The Jordan–Wigner solution of an XY model with three-spin terms on a square

Each site has a spin ½ with Pauli matrices X, Y, Z, and a string is a product of these. Enclose the lowest eigenvalue E₀ of
  (a) H = 2X₁X₂ + 2X₂X₃ + 2X₃X₄ + 2X₁X₄ − 3Y₁Y₂ − 3Y₂Y₃ − 3Y₃Y₄ − 3Y₁Y₄ − X₁Z₂X₃ − X₂Z₃X₄ − X₁X₃Z₄ − Z₁X₂X₄
  (b) H = −2X₁X₂ − 2X₂X₃ − 2X₃X₄ − 2X₁X₄ + 2Y₁Y₂ + 2Y₂Y₃ + 2Y₃Y₄ + 2Y₁Y₄ + X₁Z₂X₃ + X₂Z₃X₄ + X₁X₃Z₄ + Z₁X₂X₄

Bounds, including intermediate ones, are rounded outwards (lower ones down, upper ones up). Percentages come from the rounded numbers as printed.

(a) Let aⱼ = Z₁⋯Zⱼ₋₁Xⱼ and bⱼ = Z₁⋯Zⱼ₋₁Yⱼ, which all anticommute and square to 1. The parity Π = Z₁Z₂Z₃Z₄ commutes with H. Then X₁X₂ = ia₂b₁, X₂X₃ = ia₃b₂, X₃X₄ = ia₄b₃, X₁X₄ = −ia₁b₄Π, Y₁Y₂ = ia₁b₂, Y₂Y₃ = ia₂b₃, Y₃Y₄ = ia₃b₄, Y₁Y₄ = −ia₄b₁Π, X₁Z₂X₃ = ia₃b₁, X₂Z₃X₄ = ia₄b₂, X₁X₃Z₄ = −ia₁b₃Π, Z₁X₂X₄ = −ia₂b₄Π. So H = Σ Mⱼₖ iaⱼbₖ in each sector. Rotating the a's and the b's separately makes M diagonal, so the levels are Σ ±ε over its singular values ε. The level −Σε has Π = sign det M, and each change of a sign flips Π.

For Π = 1, M = [[0, −3, 1, −2], [2, 0, −3, 1], [−1, 2, 0, −3], [3, −1, 2, 0]] and MMᵀ = [[14, −5, 0, 5], [−5, 14, −5, 0], [0, −5, 14, −5], [5, 0, −5, 14]], with characteristic polynomial x⁴ − 56x³ + 1076x² − 8176x + 21316 = (x² − 28x + 146)². Its roots x = ε² give
  ε² = 14 − 5√2, so 2.632 < ε < 2.633, twice
  ε² = 14 + 5√2, so 4.59 < ε < 4.591, twice
As det M = 146, no mode need be excited. The lowest level is at least −2.633 − 2.633 − 4.591 − 4.591 = −14.448 and at most −14.444.

For Π = −1, M = [[0, −3, −1, 2], [2, 0, −3, −1], [−1, 2, 0, −3], [−3, −1, 2, 0]] and MMᵀ = [[14, 1, −12, 1], [1, 14, 1, −12], [−12, 1, 14, 1], [1, −12, 1, 14]], with characteristic polynomial x⁴ − 56x³ + 884x² − 2704x = x(x − 26)²(x − 4). Its roots x = ε² give
  ε² = 26, so ε = √26, twice
  ε² = 4, so ε = 2
  ε² = 0, so ε = 0
As det M = 0, a zero mode fixes the parity at no cost. The lowest level is −2 − √26 − √26 = −2 − 2√26 ≈ −12.1980.

So −14.448 ≤ E₀ ≤ −14.444, and the ground state has Π = 1. The term-by-term bound, −24, is 66% deeper than this lower bound.

(b) For Π = 1, M = [[0, 2, −1, 2], [−2, 0, 2, −1], [1, −2, 0, 2], [−2, 1, −2, 0]] and MMᵀ = [[9, −4, 0, 4], [−4, 9, −4, 0], [0, −4, 9, −4], [4, 0, −4, 9]], with characteristic polynomial x⁴ − 36x³ + 422x² − 1764x + 2401 = (x² − 18x + 49)². Its roots x = ε² give
  ε² = 9 − 4√2, so 1.828 < ε < 1.829, twice
  ε² = 9 + 4√2, so 3.828 < ε < 3.829, twice
As det M = 49, no mode need be excited. The lowest level is at least −1.829 − 1.829 − 3.829 − 3.829 = −11.316 and at most −11.312.

For Π = −1, M = [[0, 2, 1, −2], [−2, 0, 2, 1], [1, −2, 0, 2], [2, 1, −2, 0]] and MMᵀ = [[9, 0, −8, 0], [0, 9, 0, −8], [−8, 0, 9, 0], [0, −8, 0, 9]], with characteristic polynomial x⁴ − 36x³ + 358x² − 612x + 289 = (x − 17)²(x − 1)². Its roots x = ε² give
  ε² = 17, so ε = √17, twice
  ε² = 1, so ε = 1, twice
As det M = 17, the lowest mode must be excited. The lowest level is −1 − √17 − √17 + 1 = −2√17 ≈ −8.2462.

So −11.316 ≤ E₀ ≤ −11.312, and the ground state has Π = 1. The term-by-term bound, −20, is 77% deeper than this lower bound.